Hydrogen in a lens-shaped cavity and an electric field

Hard paraboloids keep an electron to r + z < 6 and r − z < 8, with H = −½∇² − 1/r − 0.05z, in atomic units. Enclose E, the lowest level with L_z = 2, in the 3D continuum.

Bounds are rounded outwards (lower ones down, upper ones up), as are the least and greatest ratios before they are added. Gaps come from the printed numbers.

The cavity runs from z = −4 to 3, so the free atom gives E ≥ −1/18 − 0.15.

With ξ = r + z, η = r − z and ψ = (x + iy)² f(ξ)g(η), r(H − ε)ψ/ψ = α(ξ) + β(η) − 1, where
  αf = −ξf″ − 3f′ + (−0.0125ξ² − ½εξ)f,
  βg = −ηg″ − 3g′ + (0.0125η² − ½εη)g.
For positive f and g that vanish at the wall, min α + min β ≥ 1 proves E ≥ ε, and max α + max β ≤ 1 proves E ≤ ε, since (H − ε)ψ/ψ then has one sign (Barta). Put ξ = 6t in f and η = 8t in g, with derivatives in t from now on. When a quotient's numerator and denominator are expanded in t^j(1 − t)^(n − j), it is a weighted mean of the ratios of their coefficients.

At ε = 0.32:
  6αf = −t f″ − 3f′ − (5.76t + 2.7t²)f, and a finite α needs f″(1) = −3f′(1),
  f = (1 − t)(8 − t − 3t² − t³ + t⁴) = 8 − 9t − 2t² + 2t³ + 2t⁴ − t⁵,
  α = (27 − 3.08t − 2.84t² − 15.02t³ + 13.86t⁴ − 3.06t⁵ − 2.7t⁶)/[6(8 − t − 3t² − t³ + t⁴)],
  with ratios 27/48 ≈ 0.5625, 158.92/282 ≈ 0.5635, 386.76/672 ≈ 0.5755, 482.82/822 ≈ 0.5874, 325.96/540 ≈ 0.6036, 114.84/180 ≈ 0.6380, 14.16/24 ≈ 0.5900.
  βg = −0.125t g″ − 0.375g′ − (1.28t − 0.8t²)g, and a finite β needs g″(1) = −3g′(1),
  g = (1 − t)(21 − 5t − 21t² + 17t³ − 4t⁴) = 21 − 26t − 16t² + 38t³ − 21t⁴ + 4t⁵,
  β = (9.75 − 1.13t − 22.3t² + 40.38t³ − 38.56t⁴ + 18.72t⁵ − 3.2t⁶)/(21 − 5t − 21t² + 17t³ − 4t⁴),
  with ratios 9.75/21 ≈ 0.4643, 57.37/121 ≈ 0.4741, 118.3/269 ≈ 0.4398, 134.88/303 ≈ 0.4451, 83.73/186 ≈ 0.4502, 26.39/60 ≈ 0.4398, 3.66/8 ≈ 0.4575.
Since 0.562 + 0.439 > 1, E ≥ 0.32.

At ε = 0.35:
  6αf = −t f″ − 3f′ − (6.3t + 2.7t²)f,
  f = (1 − t)(8 − t − 3t² − t³ + t⁴) = 8 − 9t − 2t² + 2t³ + 2t⁴ − t⁵,
  α = (27 − 7.4t − 2.3t² − 13.4t³ + 14.4t⁴ − 3.6t⁵ − 2.7t⁶)/[6(8 − t − 3t² − t³ + t⁴)],
  with ratios 27/48 ≈ 0.563, 154.6/282 ≈ 0.548, 365.7/672 ≈ 0.544, 443.4/822 ≈ 0.539, 291.4/540 ≈ 0.540, 100.8/180 ≈ 0.560, 12/24 ≈ 0.500.
  βg = −0.125t g″ − 0.375g′ − (1.4t − 0.8t²)g,
  g = (1 − t)(14 + t − 20t² + 14t³ − 3t⁴) = 14 − 13t − 21t² + 34t³ − 17t⁴ + 3t⁵,
  β = (4.875 + 6.275t − 28.075t² + 41.925t³ − 35.6t⁴ + 15.4t⁵ − 2.4t⁶)/(14 + t − 20t² + 14t³ − 3t⁴),
  with ratios 4.875/14 ≈ 0.348, 35.525/85 ≈ 0.418, 76.425/195 ≈ 0.392, 89.875/224 ≈ 0.401, 57.6/139 ≈ 0.414, 18.3/45 ≈ 0.407, 2.4/6 ≈ 0.400.
Since 0.57 + 0.42 < 1, E ≤ 0.35.

Polynomials fitted to flatten α and β do better, and are checked exactly. Numerical solutions guide the fits and each ε. The ranges are taken at ε ≈ E, and gaps are relative to the rise 0.388 above the free level. Degree 2 gave no enclosure.
degree | range of α | range of β | lower | upper | relative gap | seconds
3 | 0.24 | 0.32 | 0.29 | 0.69 | 1.0 | 0.2
4 | 0.040 | 0.083 | 0.312 | 0.353 | 0.11 | 0.1
6 | 0.0010 | 0.0029 | 0.3315 | 0.3329 | 0.0036 | 0.1
8 | 1.1e-5 | 3.7e-5 | 0.332218 | 0.332235 | 4.4e-5 | 0.2
11 | 7.0e-9 | 6.4e-8 | 0.332226649 | 0.332226673 | 6.2e-8 | 0.2
α and β approach the separation constants 0.5690 and 0.4310 (uncertified).

Varying the limit on r + z:
limit on r + z | lower | upper
4.2 | 0.573598 | 0.573599
5.4 | 0.395977 | 0.395978
6 | 0.332226 | 0.332227
8.4 | 0.161924 | 0.161925